Stretching zero-point energy of methoxysilane

Consider the 8 bonds of methoxysilane (SMILES CO[SiH3]), leaving out all other motion: 1 is C–O (1.408 Å, a = 1.96 Å⁻¹); 2 is O–Si (1.666 Å, a = 1.75 Å⁻¹); 3 and 4 are C–H (1.107 Å, a = 1.97 Å⁻¹); 5 is C–H (1.102 Å, a = 1.95 Å⁻¹); 6 and 7 are Si–H (1.496 Å, a = 1.47 Å⁻¹); 8 is Si–H (1.485 Å, a = 1.46 Å⁻¹). With Δrᵢ a bond's extension and aᵢ its Morse parameter, let xᵢ = aᵢΔrᵢ ∈ ℝ, pᵢ = −i∂/∂xᵢ and yᵢ = 1 − exp(−xᵢ). Wilson's kinetic matrix and B3LYP/def2-SVP force constants, rounded and without couplings under 0.4%, give symmetric matrices g and f. In cm⁻¹, H = p·gp + y·fy, with

p·gp = 9.45p₁² + 5.07p₂² + 70.4(p₃² + p₄²) + 68.9p₅² + 37.4(p₆² + p₇²) + 36.9p₈² − 4.2p₁p₂ − 4.1(p₁p₃ + p₁p₄) − 3.4(p₁p₅ + p₃p₄) − 1.1(p₂p₆ + p₂p₇) − 0.87p₂p₈ − 3.3(p₃p₅ + p₄p₅) − 0.81p₆p₇ − 0.88(p₆p₈ + p₇p₈),
y·fy = 37700y₁² + 40700y₂² + 32700(y₃² + y₄²) + 34900y₅² + 32500(y₆² + y₇²) + 34800y₈² + 1800(y₁y₂ + y₂y₆ + y₂y₇) + 3500(y₁y₃ + y₁y₄) + 2900y₁y₅ − 430(y₁y₆ + y₁y₇ + y₁y₈) − 640(y₂y₃ + y₂y₄) − 440y₂y₅ + 1400y₂y₈ + 580y₃y₄ + 540(y₃y₅ + y₄y₅) + 900y₆y₇ + 760(y₆y₈ + y₇y₈).

Bound its lowest eigenvalue E. All claims are about this model, not about experiment.

Bounds, including any figure marked "at least", are rounded outwards (lower ones down, upper ones up); within lower bounds, ε and d·η/2 are rounded up, and the bonds' energies down. The percentages below come from the printed numbers.

Uncoupled, each bond would be a Morse oscillator with energy √(gᵢᵢfᵢᵢ) − gᵢᵢ/4, in all 594.517 + 452.989 + 2·1499.661 + 1533.455 + 2·1093.147 + 1123.965 = 8890.542. Since |2gᵢⱼpᵢpⱼ| ≤ ε(gᵢᵢpᵢ² + gⱼⱼpⱼ²) for ε = |gᵢⱼ|/√(gᵢᵢgⱼⱼ), and likewise for f, paying for the cross terms leaves the shares (0.469, 0.584, 0.871, 0.871, 0.885, 0.937, 0.937, 0.944) of the gᵢᵢ and (0.817, 0.884, 0.924, 0.924, 0.938, 0.942, 0.942, 0.951) of the fᵢᵢ. So E ≥ 368.36 + 325.64 + 2·1345.81 + 1397.6 + 2·1027.03 + 1064.98 = 7902.26, and with one quantum in bond 2 the next level is at least 8549.12.

Completing a square with any vector field F(x) gives p·gp ≥ div F − F·g⁻¹F. Take F = N(y − η) for a matrix N with diagonal d, so that div F = Σdᵢ(1 − yᵢ), and put η = f⁻¹d/2. What remains is a quadratic form, and

E ≥ tr N − d·η/2 whenever f − Nᵀg⁻¹N ⪰ 0.

For N = diag(454.8, 333.3, 1458.5, 1458.5, 1496.3, 1091.2, 1091.2, 1121.5) that matrix has the pivots 13100, 13100, 2030, 1660, 775, 397, 335, 5.93, and E ≥ 8505.3 − 75.43. The choice N = √(gf) makes the matrix vanish. Its trace is half the sum of the harmonic frequencies 827.1, 1232.8, 2201.5, 2206.7, 2265.8, 2990.4, 3057.3, 3112.0, which before their rounding is at least 8946.828. It has d = (583.63, 444.84, 1515.80, 1515.80, 1549.58, 1102.13, 1102.13, 1132.92) and η = (0.00497, 0.00483, 0.0226, 0.0226, 0.0217, 0.0164, 0.0164, 0.0159), whose unrounded values give d·η/2 ≤ 80.645.

From above, take the product of exp(−bᵢ(1 − mᵢ)xᵢ + bᵢyᵢ), with b = (63.16, 89.6, 21.55, 21.55, 22.51, 29.48, 29.48, 30.71) and means ⟨y⟩ = m = (0.00514, 0.00494, 0.0226, 0.0226, 0.0217, 0.0164, 0.0164, 0.0159). Its energy is 4406.45 (kinetic) + 4406.35 (variances) + 80.86 (m·fm). Ritz's method multiplies it by polynomials in y. Each distance below is to the best opposite bound, 8866.183 or 8866.280, relative to the anharmonic correction 80.645.

method | bound | distance | time
N diagonal | ≥ 8429.87 | 541% | 60 ms
N on bonds that meet (34 entries) | ≥ 8844.6 | 27% | 70 ms
N full (64 entries) | ≥ 8866.183 | 0.12% | 80 ms
degree 0 (1 function) | ≤ 8893.7 | 34% | 60 ms
degree 2 (45 functions) | ≤ 8867.08 | 1.1% | 80 ms
degree 4 (495 functions) | ≤ 8866.31 | 0.16% | 100 ms
degree 6 (3003 functions) | ≤ 8866.280 | 0.12% | 200 ms

Temple's inequality cannot start, since 8549.12 is 317 below the trial energy. So 8866.183 ≤ E ≤ 8866.280 for methoxysilane, and the uncoupled value is too high by at least 24.

Forcing some entries of N to zero, and maximizing its trace again, shows what the 5 kinds of pair with the largest |NᵢⱼNⱼᵢ| are worth; the loss is the fall in the lower bound. Couplings are relative to the geometric mean of the diagonal, and the correlation of the y's is the Ritz state's.

pairs | bonds | in g | in f | correlation | loss
(1,2) | C–O, O–Si | −0.303 | 0.023 | −0.167 | 150
(1,3) (1,4) | C–O, C–H | −0.079 | 0.050 | −0.059 | 35
(1,5) | C–O, C–H | −0.067 | 0.040 | −0.048 | 18
(3,5) (4,5) | C–H, C–H | −0.024 | 0.008 | −0.015 | 35
(3,4) | C–H, C–H | −0.024 | 0.009 | −0.015 | 24

For other masses, recalculate the full N, and the Ritz value at degree 6 with b and m adapted to the new g. A deuteron on bond 3 makes g₃₃ = 37.97 and 8469.33 ≤ E ≤ 8469.44. A deuteron on bond 5 makes g₅₅ = 37.12 and 8460.09 ≤ E ≤ 8460.20. A deuteron on bond 6 makes g₆₆ = 19.34 and 8560.519 ≤ E ≤ 8560.616. A deuteron on bond 8 makes g₈₈ = 19.09 and 8552.134 ≤ E ≤ 8552.231. In this model deuterium therefore prefers bond 5 (C–H), by at least 9.1 cm⁻¹.

Gaps and ratios use the printed bounds unless stated. Intermediate decimals and uncertified values are each rounded from full precision. The final lower bound is that of the full N, kept to eight decimals.